Lowest level of an undecomino with free, attractive and repulsive walls

· A · B
C D E F
G H I J
K · · ·

In the union of these 11 unit squares, a particle has the energy ∫|∇ψ|² + ∮αψ², so that ∂ψ/∂n + αψ = 0 on the boundary. Here α = 2 along the bottom of K; α = −1 along the bottom of HIJ, the top of A and the top of E; and α = 0 (free, or Neumann) on every other wall. Bound the lowest eigenvalue λ, in the continuum, and decide its sign. Also bound s = ∫ψ² over the walls with α = −1, for the normalized ground state.

Bounds are rounded outwards (lower ones down, upper ones up). Gaps and the bounds on s come from the printed numbers.

A constant ψ gives λ ≤ (2×1 − 1×5)/11 = −3/11. Along a straight run of squares, the energy per unit probability is at least the lowest level of an interval with the same length and end coefficients.

direction | runs | length | α at the ends | level ≥
along x | A, B, K | 1 | 0, 0 | 0
along x | CDEF, GHIJ | 4 | 0, 0 | 0
along y | ADH | 3 | −1, −1 | −1.170
along y | BFJ | 3 | −1, 0 | −1.010
along y | CGK | 3 | 0, 2 | 0.202
along y | EI | 2 | −1, −1 | −1.440

No square's two runs are cheaper than E's, so slicing gives λ ≥ −1.44.

From above, try a piecewise bilinear ψ with these corner values:

 · 17 17  2  2
 2  5  7  4  3
 2  3  4  5  5
 1  3  9 12 13
 1  0  ·  ·  ·

Summed over A to K, ∫|∇ψ|² = (736 + 16 + 34 + 52 + 28 + 16 + 16 + 136 + 244 + 340 + 24)/6 = 821/3 and ∫ψ² = (5128 + 280 + 340 + 838 + 910 + 658 + 190 + 874 + 2146 + 2926 + 66)/36 = 3589/9. The integral of ψ² is 1879/3 where α = −1 and 1/3 where α = 2. So λ ≤ −3168/3589 ≤ −0.8826.

Hersch's method gives each shared edge its own number p, and adds p∫ψ² over that edge to the energy on one side and −p∫ψ² on the other, which changes nothing in total. Each square then separates into intervals with these Robin coefficients at their ends (α at walls), and λ is at least the lowest square's level. The table gives each interval's two coefficients and its ground state, with rounded constants and coordinates measured within the square, and adds up the exact levels, each rounded down.

square | x ends: ground state | y ends: ground state | level ≥
A | (0, 0): 1 | (0.91, −1): cosh(1.01y + 1.5) | −1.029
B | (0, 0): 1 | (−0.78, 0): cosh(1.02(1−y)) | −1.032
C | (0, −0.79): cosh(1.02x) | (0.02, 0): cos(0.141(1−y)) | −1.049 + 0.019 = −1.030
D | (0.79, −0.23): cos(0.564x − 0.95) | (−0.12, −0.91): cosh(1.16y − 0.10) | 0.317 − 1.347 = −1.030
E | (0.23, 0.56): cos(0.848x − 0.26) | (−0.43, −1): cosh(1.32y − 0.34) | 0.719 − 1.752 = −1.033
F | (−0.56, 0): cosh(0.826(1−x)) | (−0.64, 0.78): sinh(0.586(1−y) + 0.98) | −0.682 − 0.344 = −1.026
G | (0, −1.16): cosh(1.33x) | (1.1, −0.02): cos(0.876y − 0.90) | −1.778 + 0.766 = −1.012
H | (1.16, −0.33): sin(0.590x + 0.47) | (−1, 0.12): cosh(1.17(1−y) + 0.10) | 0.348 − 1.370 = −1.022
I | (0.33, −0.1): cos(0.428x − 0.66) | (−1, 0.43): cosh(1.10(1−y) + 0.41) | 0.182 − 1.214 = −1.032
J | (0.1, 0): cos(0.311(1−x)) | (−1, 0.64): cosh(1.06(1−y) + 0.70) | 0.096 − 1.126 = −1.030
K | (0, 0): 1 | (2, −1.1): sinh(1.01y + 0.55) | −1.015

Hence λ ≥ −1.033, set by E. Subdividing tightens this. Each row below uses the optimal p on its grid for the lower bound, and Rayleigh–Ritz with piecewise biquadratic functions for the upper one. The best trial state's kinetic energy is 0.829. Graded parts grow as 1:3:5:… from both ends.

parts per side | numbers p | functions | lower | upper | gap/kinetic energy | time
1 | 13 | 63 | −1.029 | −0.992 | 4.5% | 10 ms
2 equal | 70 | 213 | −1.012 | −0.997 | 1.8% | 30 ms
4 graded | 316 | 777 | −1.0039 | −0.9997 | 0.51% | 50 ms
8 graded | 1336 | 2961 | −1.0013 | −1.0001 | 0.14% | 0.2 s
16 graded | 5488 | 11553 | −1.00052 | −1.00023 | 0.035% | 0.7 s

The attraction pulls λ below zero, which the constant trial state is the first to prove.

If α = −1 is changed to β, the old ground state shows that the new level is at most −1.00023 + (β + 1)s.

β | lower | upper | hence
−1.5 | −2.1994 | −2.1989 | s ≤ 2.40
−1.1 | −1.1946 | −1.1940 | s ≤ 1.95
−0.9 | −0.82785 | −0.82740 | s ≥ 1.72
−0.5 | −0.31603 | −0.31582 | s ≥ 1.36

The best biquadratic trial state has s = 1.83, with 50.5% along the bottom of HIJ, 43.1% along the top of A and 6.4% along the top of E.